Energy bounds for the spin-1 transverse-field Ising chain with Fibonacci bonds

An infinite chain has spins Sₙ of length 1 (ħ = 1). A bond of type A adds −SˣₙSˣₙ₊₁ to H, and one of type B adds −0.5 SˣₙSˣₙ₊₁. Each site adds −0.5 Sᶻₙ. The letters are those of the infinite word that A → AB, B → A generates. Bound the ground-state energy per site, e.

Bounds are rounded outwards (lower ones down, upper ones up). Gaps come from the printed bounds.

The word begins ABAABABAABAABABAABABAABA. The letter counts transform by [[1, 1], [1, 0]], with leading eigenvalue (1 + √5)/2, so A and B have frequencies (−1 + √5)/2 and (3 − √5)/2. Counting longer words in the substituted ones gives theirs likewise. Share each term equally among the windows of three spins that hold it. H is the sum of the windows' operators, so e is at least the mean of their lowest levels.

bonds | frequency | operator | lowest level
AA | −2 + √5 | −0.5 Sˣ₁Sˣ₂ − 0.5 Sˣ₂Sˣ₃ − (1/6) Sᶻ₁ − (1/6) Sᶻ₂ − (1/6) Sᶻ₃ | −1.0695
AB | (3 − √5)/2 | −0.5 Sˣ₁Sˣ₂ − 0.25 Sˣ₂Sˣ₃ − (1/6) Sᶻ₁ − (1/6) Sᶻ₂ − (1/6) Sᶻ₃ | −0.8504
BA | (3 − √5)/2 | −0.25 Sˣ₁Sˣ₂ − 0.5 Sˣ₂Sˣ₃ − (1/6) Sᶻ₁ − (1/6) Sᶻ₂ − (1/6) Sᶻ₃ | −0.8504

So e ≥ −0.9022.

On four spins equal shares give −0.9008. Shares may depend on the word, if they still add up along the chain. These optimized and rounded ones do better:

bonds | frequency | operator | lowest level
AAB | −2 + √5 | −0.4 Sˣ₁Sˣ₂ − 0.6 Sˣ₂Sˣ₃ − 0.25 Sˣ₃Sˣ₄ − 0.15 Sᶻ₁ − 0.25 Sᶻ₂ − 0.25 Sᶻ₃ − 0.1 Sᶻ₄ | −1.3670
ABA | (3 − √5)/2 | 0 | 0
BAA | −2 + √5 | −0.25 Sˣ₁Sˣ₂ − 0.6 Sˣ₂Sˣ₃ − 0.4 Sˣ₃Sˣ₄ − 0.1 Sᶻ₁ − 0.25 Sᶻ₂ − 0.25 Sᶻ₃ − 0.15 Sᶻ₄ | −1.3670
BAB | (7 − 3√5)/2 | −0.25 Sˣ₁Sˣ₂ − Sˣ₂Sˣ₃ − 0.25 Sˣ₃Sˣ₄ − 0.1 Sᶻ₁ − 0.4 Sᶻ₂ − 0.4 Sᶻ₃ − 0.1 Sᶻ₄ | −1.6707

So e ≥ −0.8892.

From above, cut the chain into blocks in symmetrized ground states, so that cut bonds average to zero. For example, open blocks have ground energies −1.307 for A, −1.068 for B, −2.992 for AAB, −2.927 for ABA and −2.619 for BAB. Optimized cuts give e ≤ −0.623 for blocks of up to 2 spins, −0.741 for 4, −0.808 for 6, −0.834 for 8 and −0.838 for 10. With up to six, the main blocks are ABAA (36.5% of the spins), AABA (36.4%) and AABAA (27.0%), which as rounded add up to 99.9%. After 15 substitutions A and B become blocks of 1597 and 987 spins that tile the chain with the frequencies of A and B. On them, matrix-product states of bond dimension 16 have energies of at most −1417.709 and −875.651, so the mean energy over the mean length gives e ≤ −0.88758.

In the optimized lower bounds below, each window may pass to the next any operator on their common spins, which can beat the shares printed above. A gap is the distance to −0.88758, as a fraction of |e| ≈ 0.88758.

spins | words | equal shares | gap | optimized | gap | time
3 | 3 | −0.9022 | 1.6% | −0.8895 | 0.22% | 0.1 s
4 | 4 | −0.9008 | 1.5% | −0.88816 | 0.065% | 0.4 s

Hence −0.88816 ≤ e ≤ −0.88758. The lower bound comes from the optimized windows of four spins in this table, by a separate certificate that is not printed.